Casimir inequalities for a spin-(½, ½, 5/2) Heisenberg strip with three sites, ten squares and six hexagons per cell

Each cell n ∈ ℤ has spins aₙ, bₙ and cₙ of lengths ½, ½ and 5/2 (ħ = 1), and

H = Σₙ [2 (aₙ·bₙ + aₙ·cₙ + cₙ·bₙ₊₁ + aₙ·aₙ₊₁ + bₙ·bₙ₊₁) + bₙ·cₙ₊₁ + cₙ·aₙ₊₂].

Bound the ground-state energy per cell, e, in exact rationals by adding angular momenta.

Bounds and percentage ranges are rounded outwards (lower ends down, upper ends up), but a fraction's decimal after ≈ is rounded to the nearest. The gap and percentages come from the printed bounds.

Averaged over n, let x = ⟨aₙ·bₙ⟩, y = ⟨aₙ·cₙ + cₙ·bₙ₊₁⟩/2, z = ⟨aₙ·aₙ₊₁ + bₙ·bₙ₊₁⟩/2 and u = ⟨bₙ·cₙ₊₁ + cₙ·aₙ₊₂⟩/2, so that e = 2x + 4y + 4z + 2u. A block here is two groups of spins, with one coupling inside each and one between them. The pairs in a group of total length A add up to [A(A + 1) − Σs(s + 1)]/2, and groups of lengths A ≥ B have a scalar product in [−B(A + 1), AB]. A block's lowest level, averaged over its images under the lattice's symmetries, is a linear inequality on the means, and a linear program combines these.

Single bonds give x ≥ −3/4, y ≥ −7/4, z ≥ −3/4 and u ≥ −7/4, so e ≥ −3/2 − 7 − 3 − 7/2 = −15.

Blocks of three spins:
- b₁·(a₁ + c₂) ≥ −½×(3 + 1), so x + u ≥ −2 (the last optimum had −5/2).
- a₁·(c₁ + a₂) ≥ −½×(3 + 1), so y + z ≥ −2 (was −5/2).
Then e = 2(x + u) + 4(y + z) ≥ −4 − 8 = −12. An optimal point is x = −1/2, y = −3/2, z = −1/2, u = −3/2.

Blocks of four spins:
- b₂·(c₁ + a₂ + c₃) ≥ −½×(11/2 + 1), so x + y + u ≥ −13/4 (was −7/2).
- a₂·(a₁ + c₂ + a₃) ≥ −½×(7/2 + 1), so y + 2z ≥ −9/4 (was −5/2).
Then e = 2(x + y + u) + 2(y + 2z) ≥ −13/2 − 9/2 = −11. An optimal point is x = −5/12, y = −17/12, z = −5/12, u = −17/12. Such blocks of five or six gain nothing in x, y, z and u alone.

All two-group blocks of up to six among nine consecutive spins (ordered a₁, b₁, c₁, a₂, …), with 16 unknowns, stay at −11.

From above, take products of blocks in which two groups at full length are coupled to their least total spin. The projection theorem gives the moments, and a bond between blocks has their product. Periods of 1, 2 and 3 cells were searched.
- Single spins, repeated every two cells: point a₁, b₂, c₂ up and b₁, c₁, a₂ down. Then x = −1/4, y = −5/4, z = −1/4 and u = −5/4, so e ≤ −9.
- Pairs: nothing lower was found.
- Up to four spins, repeated every two cells: couple b₁ + c₁ + a₂ (spin 7/2) with b₂ to total spin 3, pointing down, so that, for example, ⟨c₁·b₂⟩ = −45/28, ⟨b₁·b₂⟩ = −9/28, ⟨cᶻ₁⟩ = −135/56, ⟨bᶻ₁⟩ = −27/56 and ⟨bᶻ₂⟩ = 3/8; point a₁, c₂ up. Then x = (−27/112 − 9/28)/2 = −9/32, y = (−3×135/112 − 45/28)/4 = −585/448, z = (−2×27/112 − 9/28 − 81/448)/4 = −63/256 and u = (−3×135/112 − 405/448)/4 = −2025/1792, so e ≤ −8091/896 ≈ −9.0301.

Numerically, weighted clusters of 9 spins certify e ≥ −10.535 (0.6 s for the best cluster tried), and a matrix-product state of bond dimension 32 certifies e ≤ −10.343 (3 s). The gap between the rational bounds −11 and −8091/896 is 1.97, about 19% of |e| ≈ 10.343. By the numerical bounds, the rational lower bound's own error is 23 to 34% of that gap.

The matrix-product state has x = −0.259, y = −1.556, z = −0.254 and u = −1.293 (uncertified). Its excess over −11, which includes its own error, is the sum of each inequality's slack times its multiplier:

inequality | slack | multiplier | product
x + y + u ≥ −13/4 | 0.142 | 2 | 0.284
y + 2z ≥ −9/4 | 0.186 | 2 | 0.372

These products, from the rounded means, add up to 0.656.

With coupling J on the u bonds, e = 2x + 4y + 4z + 2Ju. Other blocks then matter too:
- a₁·(b₁ + c₁) ≥ −½×(3 + 1), so x + y ≥ −2.
- b₂·(b₁ + c₁ + b₃ + c₃) ≥ −½×(6 + 1), so y + 2z + u ≥ −7/2.

J | optimal x, y, z, u | e ≥
0 to 2 | −1/4, −7/4, −1/4, −5/4 | −17/2 − (5/2)J
2 to 8 | −1/4, −5/4, −1/4, −7/4 | −13/2 − (7/2)J